The order of the low levels of He₅⁸⁺ (trigonal bipyramid, R = 1.25 bohr)

Two electrons move in the continuum around fixed nuclei: He(1) and He(2) are the poles of a trigonal bipyramid with every edge R, and He(3), He(4) and He(5) go round its equator, where R = 1.25. In atomic units Ĥ = h₁ + h₂ + 1/r₁₂, with h = −∇²/2 − 2/r_He(1) − 2/r_He(2) − 2/r_He(3) − 2/r_He(4) − 2/r_He(5). Energies omit the nuclear repulsion, 9·4/1.25 + 4/2.041 ≈ 30.760. The point group is D3h, with He(1) at (0, 0, 1.02) and He(3) at (0.72, 0, 0) and the others placed by symmetry. Levels are numbered 1¹A₁′, 2¹A₁′, … in each sector. How much of their order can be proved?

Bounds are rounded outwards (lower ones down, upper ones up). Gaps come from the printed numbers.

The states of h below −3.42 are counted by the eigenvalues above 1 of its Birman–Schwinger kernel. Expanding that in 1425 Sturmians, with a bound on the rest, shows that eigenvalue number 15 is at most 0.96, so there are only 14: 3×a₁′ + 3×a₂″ + 3×e′ + e″. Gaussian orbitals |i⟩ approximate those, and a₁′ + e′ + e″ + a₂″ more allow for correlation. Bounds on their residuals prove h ≥ Σ eᵢ|i⟩⟨i| − 3.42(1 − P), where P projects on all 20. These are the main ones used below, with their radius about the centre of charge, their mean inverse distance from each kind of centre (which shows where they sit) and their e:

orbital | √⟨r²⟩ | ⟨1/r_He(1)⟩ | ⟨1/r_He(3)⟩ | e
1a₁′ | 0.803 | 1.00 | 1.30 | −9.663
1a₂″ | 1.09 | 1.42 | 0.87 | −7.647
1e′ | 0.983 | 0.79 | 1.34 | −7.381
2a₁′ | 1.22 | 1.41 | 0.90 | −6.275
3a₁′ | 1.5 | 0.67 | 0.80 | −4.856
2e′ | 1.4 | 0.66 | 0.89 | −4.647
1e″ | 1.5 | 0.78 | 0.76 | −4.617

Without repulsion a configuration has its bare energy, the sum of its e. A state with an electron outside P is only known to lie above −9.663 − 3.42 = −13.083, a ceiling on every bound from these orbitals. Bazley's projection restores part of the repulsion: by Cauchy–Schwarz, 1/r₁₂ is at least the operator that is (Q r₁₂ Q)⁻¹ on a set Q of configurations and 0 elsewhere, so that replacement lowers every level. Here Q holds all 400 products, and the true Ĥ in the same space gives upper bounds (19 s). Each gap is relative to the level's distance below the one-electron ion at −9.662.

level | leading configuration (uncertified) | its bare energy | lower | upper | gap
1¹A₁′ | (1a₁′)² 98% | −9.663 − 9.663 = −19.326 | −18.239 | −18.174 | 0.76%
1³A₂″ | 1a₁′ 1a₂″ over 99% | −9.663 − 7.647 = −17.310 | −16.562 | −16.540 | 0.32%
1¹A₂″ | 1a₁′ 1a₂″ 98% | −9.663 − 7.647 = −17.310 | −16.282 | −16.191 | 1.4%
1³E′ | 1a₁′ 1e′ over 99% | −9.663 − 7.381 = −17.044 | −16.247 | −16.218 | 0.44%
1¹E′ | 1a₁′ 1e′ 97% | −9.663 − 7.381 = −17.044 | −15.943 | −15.824 | 1.9%
1³A₁′ | 1a₁′ 2a₁′ over 99% | −9.663 − 6.275 = −15.938 | −15.191 | −15.132 | 1.1%
2¹A₁′ | 1a₁′ 2a₁′ 85% | −9.663 − 6.275 = −15.938 | −15.157 | −15.078 | 1.5%
3¹A₁′ | (1a₂″)² 84% | −7.647 − 7.647 = −15.294 | −14.338 | −14.179 | 3.5%
1³E″ | 1a₂″ 1e′ over 99% | −7.647 − 7.381 = −15.028 | −14.264 | −14.231 | 0.72%
1¹E″ | 1a₂″ 1e′ 93% | −7.647 − 7.381 = −15.028 | −14.258 | −14.222 | 0.79%
1³A₂′ | (1e′)² over 99% | −7.381 − 7.381 = −14.762 | −13.999 | −13.960 | 0.91%
2¹E′ | (1e′)² 75% | −7.381 − 7.381 = −14.762 | −13.923 | −13.873 | 1.2%
2³A₁′ | 1a₁′ 3a₁′ 99% | −9.663 − 4.856 = −14.519 | −13.863 | −13.826 | 0.89%
4¹A₁′ | 1a₁′ 3a₁′ 81% | −9.663 − 4.856 = −14.519 | −13.832 | −13.707 | 3.1%
5¹A₁′ | (1e′)² 79% | −7.381 − 7.381 = −14.762 | −13.626 | −13.500 | 3.3%
2³E′ | 1a₁′ 2e′ 99% | −9.663 − 4.647 = −14.310 | −13.614 | −13.564 | 1.3%
2³E″ | 1a₁′ 1e″ 99% | −9.663 − 4.617 = −14.280 | −13.603 | −13.560 | 1.1%
2¹E″ | 1a₁′ 1e″ 93% | −9.663 − 4.617 = −14.280 | −13.537 | −13.452 | 2.2%
3¹E′ | 1a₁′ 2e′ 74% | −9.663 − 4.647 = −14.310 | −13.504 | −13.384 | 3.2%
2³A₂″ | 1a₂″ 2a₁′ 98% | −7.647 − 6.275 = −13.922 | −13.329 | −13.292 | 1.0%

The same calculation puts every other level at −13.083 or above, so exactly 6·1 + 5·2 + 5·3 + 4·6 = 55 states lie lower, counting each level's spin and spatial degeneracy. The proved order is 1¹A₁′ < 1³A₂″ < {1¹A₂″, 1³E′} < 1¹E′ < {1³A₁′, 2¹A₁′} < {3¹A₁′, 1³E″, 1¹E″} < 1³A₂′ < 2¹E′ < {2³A₁′, 4¹A₁′} < {5¹A₁′, 2³E′, 2³E″, 2¹E″, 3¹E′} < 2³A₂″, with chains of overlapping enclosures in braces. Within braces, 2³E′ and 2³E″ lie below 2¹E″ and 3¹E′. Repulsion puts 4¹A₁′ below 5¹A₁′, although 1a₁′ 3a₁′ starts 0.243 above (1e′)².

Separate Temple–Lehmann bounds with correlated Gaussians narrow 1¹A₁′ to [−18.182782, −18.182290], 1³A₂″ to [−16.5421004, −16.5420419] and 1³E′ to [−16.221368, −16.221159].

Where one configuration makes up at least half of both a triplet and a singlet of the same symmetry, the best of these enclosures test Hund's rule. The means are those of the pure configuration in each spin:

configuration | levels | ⟨r₁₂⟩ | ⟨1/r₁₂⟩ | singlet − triplet | lower level
1a₁′ 1a₂″ | 1³A₂″, 1¹A₂″ | 1.44, 1.08 | 0.783, 1.18 | [0.2600419, 0.3511004] | triplet
1a₁′ 1e′ | 1³E′, 1¹E′ | 1.35, 1.01 | 0.837, 1.30 | [0.278159, 0.397368] | triplet
1a₁′ 2a₁′ | 1³A₁′, 2¹A₁′ | 1.39, 1.33 | 0.810, 1.01 | [−0.025, 0.113] | undecided
1a₂″ 1e′ | 1³E″, 1¹E″ | 1.40, 1.38 | 0.808, 0.871 | [−0.027, 0.042] | undecided
1a₁′ 3a₁′ | 2³A₁′, 4¹A₁′ | 1.64, 1.58 | 0.710, 0.884 | [−0.006, 0.156] | undecided
1a₁′ 2e′ | 2³E′, 3¹E′ | 1.52, 1.49 | 0.760, 0.857 | [0.060, 0.230] | triplet
1a₁′ 1e″ | 2³E″, 2¹E″ | 1.57, 1.55 | 0.735, 0.816 | [0.023, 0.151] | triplet